Is there a gap in a qubit chain with the moves 0010 ↔ 0100 and 0011 ↔ 1010?

Each site of an infinite chain has the states |0⟩, |1⟩, and H = Σhᵢ, where hᵢ acts on 4 consecutive sites as P₁ + P₂ + P₃, with orthogonal projectors on
P₁: 2|0010⟩ − |0100⟩
P₂: 2|0011⟩ − 3|1010⟩
P₃: the span of |1011⟩, |1110⟩
Bound Δ, the infimum of the positive spectrum over all finite defects and domain walls between zero-energy states.

All bounds are rounded outwards (lower ones down, upper ones up). The percentage width comes from the printed bounds, as does the percentage after “at least”, which is rounded down.

The moves conserve the count N(1). Up to period 3, the repeating patterns on which no term acts are 0 and 1.

Upper bounds. H maps a finite defect in such patterns only to other shapes and positions of it, and any positive level among these is at least Δ (z is the Bloch phase per step, tried at ±1). A search of hundreds of defects for low levels gave these examples:
- …111 00 111… and …111 010 111… form a closed class, which stays in place. On it 13H = [[17,−6], [−6,35]]. Here the lowest level is (26 − 3√13)/13 ≤ 1.168.
- …111 000… cannot move. On it H = 1.
- …000 1 000… only hops, in steps of 1. On it 5H = 5 − 2z − 2z⁻¹. At z = 1 this is 1/5.
- …000 11 000… reaches more than 1000 shapes. Keeping 3, 10, 40, 200, 1000 of them, always adding the narrowest neighbour (widths up to 4, 11, 41, 201, 1001), and minimizing ⟨H²⟩/⟨H⟩, which ignores zero modes, gives Δ ≤ 0.168, 0.1189, 0.1188, 0.1188, 0.1188, the last at z = 1.

On 5 sites, h₁+h₂ splits the strings on which it acts into connected classes:
00010 00100 01000: [[4,−2,0], [−2,5,−2], [0,−2,1]]/5, eigenvalues 0, 3/5, 7/5
00011 01010 (and 3 more with this spectrum): [[4,−6], [−6,9]]/13, eigenvalues 0, 1
00110 10010 10100: [[20,0,−30], [0,52,−26], [−30,−26,58]]/65, characteristic polynomial x(65x² − 130x + 56), eigenvalues 0, (65 − 3√65)/65, (65 + 3√65)/65
01011 (and 7 more with this spectrum): 1

On 7 sites, h₁+h₂+h₃+h₄ has these lowest classes:
the 9 strings connected to 0000011: characteristic polynomial x(x − 1)(325x³ − 1300x² + 1296x − 168)(4225x⁴ − 16900x³ + 21073x² − 8346x + 740), eigenvalues 0, 0.123, 0.152, 0.506, 1, …
0000111 0001101 0010101 0100101 0101001: [[20,0,−30,0,0], [0,20,0,0,−30], [−30,0,97,−26,0], [0,0,−26,65,−26], [0,−30,0,−26,58]]/65, characteristic polynomial x(4225x⁴ − 16900x³ + 21749x² − 9698x + 948), eigenvalues 0, 0.134, 0.680, 1.32, 1.87
the 12 strings connected to 0001011: eigenvalues 0.0982, 0.128, 0.145, 0.558, …
0010110 0100110 0110010 0110100: [[117,−26,0,0], [−26,33,0,−30], [0,0,52,−26], [0,−30,−26,58]]/65, characteristic polynomial 325x⁴ − 1300x³ + 1625x² − 650x + 36, eigenvalues 0.0656, 0.644, 1.36, 1.93
0010111 0100111 0110101: [[117,−26,0], [−26,33,−30], [0,−30,45]]/65, characteristic polynomial (x − 1)(65x² − 130x + 9), eigenvalues (65 − 2√910)/65, 1, (65 + 2√910)/65
0011101 1000111 1010101 (and 1 more with this spectrum): [[17,0,−6], [0,4,−6], [−6,−6,18]]/13, characteristic polynomial (x − 1)(169x² − 338x + 36), eigenvalues (13 − √133)/13, 1, (13 + √133)/13

Lower bounds. Let εₘ be the least nonzero level of m consecutive terms with open ends. Terms more than 3 apart commute, so their products are ≥ 0, and ‖h‖ ≤ 1. Squaring the block and adding its translates, as Knabe did, then gives Δ ≥ (mεₘ − 3²)/(m − 3), which no length below makes positive. More flexibly, a semidefinite program makes Σᵢⱼhᵢhⱼ/(m − |i − j|) − γΣhᵢ/m + Y⊗1 − 1⊗Y ≥ 0 on the block, where Y acts on the excited states of m − 1 terms, within each class of strings that they connect. Over all translates Y cancels and only distant products are missing, so H² ≥ γH and Δ ≥ γ.
m | largest matrix | εₘ ≥ | in the class of | unknowns in Y | γ | seconds
4 | 12 | 0.0655 | 0010110 | 69 | fails (≈ −0.66) | 0.07
5 | 26 | 0.0638 | 00101100 | 263 | fails (≈ −0.096) | 0.2
6 | 54 | 0.0633 | 001011000 | 967 | 0.1093 | 2
7 | 112 | 0.0632 | 0010110000 | 4107 | 0.1147 | 17
8 | 240 | 0.0631 | 00101100000 | – | not run | 0.2

What mattered at m = 6. Each version of that inequality is limited by a worst block state (uncertified), whose products at distance 0, 1, … add up to about the best γ, in units of its energy. With Y = 0 it has 15, 28, 13, 32, 11, 1% of its energy on successive terms, whereas Y forces equal shares.
version | % of its energy in the leading parts of h | products by distance | γ
Y = 0 | P₂: 59, P₁: 25, P₃: 16 | 1.000, 0.056, −1.112, −0.389, 0.004, 0.0001 | none
no products beyond distance 3 | P₂: 49, P₃: 32, P₁: 19 | 1.000, −0.024, −1.108, −0.008 | none
full | P₁: 70, P₂: 30, the rest: <1 | 1.000, −0.257, −0.636, −0.002, 0.001, 0.002 | 0.1093

So 0.1147 ≤ Δ ≤ 0.1188, a width of 3.5% of the upper bound. The level ε₈ ≤ 0.0632, with 48, ≈0, 49, 2, 1, <1, ≈0, ≈0% of its energy on successive terms, lies at least 44% below Δ: the ends put it inside the bulk gap.